Ranking four arrangements of BeH₃⁵⁺ at R = 0.8 bohr

Two electrons move in the continuum around fixed charges Z = 4, 1, 1 and 1. In atomic units Ĥ is the sum of h = −∇²/2 − ΣZ/r for each electron and the Coulomb energies among the electrons and among the centres. With R = 0.8, the shapes are:
(a) H(1), Be, H(2) and H(3) lie on a line in that order, with spacing R (C∞v)
(b) Be, H(1), H(2) and H(3) lie on a line in that order, with spacing R (C∞v)
(c) H(1), H(2) and H(3) form an equilateral triangle, at a distance R from Be at its centre (D3h)
(d) Be, H(1), H(2) and H(3) form a regular tetrahedron of edge R (C3v)
How are their lowest singlets and triplets ordered?

Bounds are rounded outwards (lower ones down, upper ones up). Widths come from the printed bounds.

Each shape's own Coulomb energy, and certified bounds on its lowest one-electron levels, are:

shape | centres' energy | lower bounds on the levels of h
(a) | 1/0.8 + 2·4/0.8 + 1/1.6 + 4/1.6 + 1/2.4 ≈ 14.792 | 1σ −11.131, 2σ −5.388, 3σ −4.362
(b) | 2·1/0.8 + 4/0.8 + 1/1.6 + 4/1.6 + 4/2.4 ≈ 12.292 | 1σ −10.332, 2σ −5.322, 1π −3.893
(c) | 3·4/0.8 + 3·1/1.386 ≈ 17.165 | 1a₁′ −11.741, 1e′ −5.230, 1a₂″ −4.581
(d) | 3·1/0.8 + 3·4/0.8 = 18.75 | 1a₁ −11.847, 2a₁ −6.153, 1e −5.057

The electrons' repulsion is positive, so filling those levels gives a lower bound, called bare. Bazley's bound restores part of the repulsion, by the Cauchy–Schwarz inequality 1/r₁₂ ≥ (Q r₁₂ Q)⁻¹ on a set Q of orbital pairs. Correlated Gaussians give the upper bound. If that lies below Bazley's bound ρ on the next level of the same symmetry (or a later one, if several are treated together), their residual, weighted by the inverse kinetic energy, gives a third lower bound (Temple and Lehmann). The lowest singlet has no node and so is totally symmetric, while for other spins the lower bounds are taken over every symmetry and Gaussians are tried in the likeliest. The leading configurations' weights are uncertified. Energies below include the centres' own, unrounded. Each enclosure's width is divided by the difference between the table's highest and lowest upper bounds, and braces group overlapping enclosures.

singlet | lowest found | bare | Bazley | best enclosure | width
(a) | ¹Σ⁺ (1σ)² 98% | −7.471 | −5.278 | [−5.1077115, −5.1076974] | 0.00041%
(b) | ¹Σ⁺ (1σ)² 98% | −8.373 | −6.250 | [−6.04092753, −6.04091969] | 0.00023%
(c) | ¹A₁′ (1a₁′)² 98% | −6.317 | −4.108 | [−3.94249951, −3.94248982] | 0.00028%
(d) | ¹A₁ (1a₁)² 98% | −4.944 | −2.791 | [−2.6191989, −2.6191594] | 0.0012%

So (b) < (a) < (c) < (d), with (b) the lowest of these by at least 0.93320819. Of 6 comparisons with the upper bounds, the bare bounds settle 2, Bazley's 6 and the best 6. Without the centres' energy the order is (d) < (c) < (a) < (b).

triplet | lowest found | bare | Bazley | best enclosure | width
(a) | ³Σ⁺ 1σ 2σ 98% | −1.728 | −0.741 | [−0.727552, −0.727008] | 0.012%
(b) | ³Σ⁺ 1σ 2σ 97% | −3.363 | −2.520 | [−2.505700, −2.505501] | 0.0046%
(c) | ³E′ 1a₁′ 1e′ 99% | 0.194 | 1.269 | [1.283394, 1.283699] | 0.0070%
(d) | ³A₁ 1a₁ 2a₁ 99% | 0.750 | 1.840 | [1.857310, 1.857681] | 0.0085%

So (b) < (a) < (c) < (d), with (b) the lowest of these by at least 1.777949. Of 6 comparisons with the upper bounds, the bare bounds settle 5, Bazley's 6 and the best 6. Without the centres' energy the order is (d) < (c) < (a) < (b).